The hyperfine ground state of an organic radical with 14 nuclei

A spin 1/2, S₁, has H = Σ A S₁·I (model values, MHz) with 4 × ¹H (I = 1/2, A = 40), 6 × ¹⁹F (I = 1/2, A = 8), 2 × ¹H (I = 1/2, A = 3) and 2 × ¹H (I = 1/2, A = −20). Bound the lowest energy E₀.

Bounds are rounded outwards (lower ones down, upper ones up), term by term in the sums for δ. Errors come from the printed bounds.

E₀ is at least the sum of the minima of H's parts, and for spins a ≤ b a dot product lies between −a(b+1) and ab. Nucleus by nucleus, E₀ ≥ −4×40×(1/2)×(1/2 + 1) − 6×8×(1/2)×(1/2 + 1) − 2×3×(1/2)×(1/2 + 1) − 2×20×(1/2)×(1/2) = −170.5.

Call the groups' total spins S₂ to S₅. A star of bonds has no sign problem, so by Perron–Frobenius the ground state has each at its largest size, K = 4×1/2 = 2 for S₂, 6×1/2 = 3 for S₃, 2×1/2 = 1 for S₄ and 2×1/2 = 1 for S₅. Lieb–Mattis gives its total spin, S = |2 + 3 + 1 − 1 − 1/2| = 9/2. The collinear state gives E₀ ≤ −(1/2)×(40×2 + 8×3 + 3×1 + 20×1) = −63.5, and group by group E₀ ≥ −40×(1/2)×(2 + 1) − 8×(1/2)×(3 + 1) − 3×(1/2)×(1 + 1) − 20×(1/2)×1 = −89.

Slice the couplings into nested layers, each with one coupling to a sum of spins S(…):
  32 S₁·S₂ ≥ −32×(1/2)×(2 + 1) = −48
  5 S₁·S(2,3) ≥ −5×(1/2)×(5 + 1) = −15
  3 S₁·S(2,3,4) ≥ −3×(1/2)×(6 + 1) = −10.5
  −20 S₁·S₅ ≥ −20×(1/2)×1 = −10
So E₀ ≥ −83.5.

The negative couplings give at least −10, and the positive ones can be treated better. For spin 1/2 and A > 0 the ground state has every group up and the central spin down, mixed with single flip-flops. Its energy is −ΣAK/2 − δ, where the secular equation reads δ = Σ A²K/(2ΣAK + 2δ − A). Here 2ΣAK = 214 and A²K = 40²×2 = 3200, 8²×3 = 192, 3²×1 = 9. The right side falls with δ, so upper and lower bounds alternate, starting from half the largest A:
  δ ≤ 20 gives δ ≥ 3200/214 + 192/246 + 9/251 ≥ 14.95 + 0.78 + 0.03 = 15.76
  δ ≥ 15.76 gives δ ≤ 3200/205.52 + 192/237.52 + 9/242.52 ≤ 15.58 + 0.81 + 0.04 = 16.43
  δ ≤ 16.43 gives δ ≥ 3200/206.86 + 192/238.86 + 9/243.86 ≥ 15.469 + 0.803 + 0.036 = 16.308
  δ ≥ 16.308 gives δ ≤ 3200/206.616 + 192/238.616 + 9/243.616 ≤ 15.488 + 0.805 + 0.037 = 16.33
So E₀ ≥ −10 − (214/4 + 16.33) = −79.83.

From above, couple spins of sizes a and b to c (a ⊗ b → c), step by step. In a coupled state Sᵢ acts as gᵢS(X) (projection theorem), with g = 1 at first. Joining X to Y adds the energy G times the product S(X)·S(Y), where G = Σ A gᵢgⱼ over the bonds between them:
  S₁ with S₂, 1/2 ⊗ 2 → 3/2: product (3.75 − 0.75 − 6)/2 = −1.5, G = 40, energy −60; g scales by (0.75 − 1.5)/3.75 = −1/5 and 6/5.
  S(1,2) with S₃, 3/2 ⊗ 3 → 9/2: product (24.75 − 3.75 − 12)/2 = 4.5, G = 8×(−1/5) = −1.6, energy −7.2; g scales by (3.75 + 4.5)/24.75 = 1/3 and 2/3.
  S(1,2,3) with S₅, 9/2 ⊗ 1 → 7/2: product (15.75 − 24.75 − 2)/2 = −5.5, G = −20×(−1/15) = 4/3, energy −22/3; g scales by (24.75 − 5.5)/15.75 = 11/9 and −2/9.
  S(1,2,3,5) with S₄, 7/2 ⊗ 1 → 9/2: product (24.75 − 15.75 − 2)/2 = 3.5, G = 3×(−11/135) = −11/45, energy −77/90.
So E₀ ≤ −60 − 7.2 − 22/3 − 77/90 = −1357/18, with S = 9/2.

Diagonalizing 28 states certifies −79.220 ≤ E₀ ≤ −79.219 MHz. Measured from the upper end, and relative to the 15.719 that it gains below the collinear state, the errors are 581% for nuclei, 62% for groups, 27% for layers, 3.9% for δ and 24% for the coupled state. At total Sᶻ = 9/2, ⟨Sᶻ⟩ ≈ −0.346 for S₁, 1.694 for S₂, 2.927 for S₃, 0.995 for S₄ and −0.770 for S₅.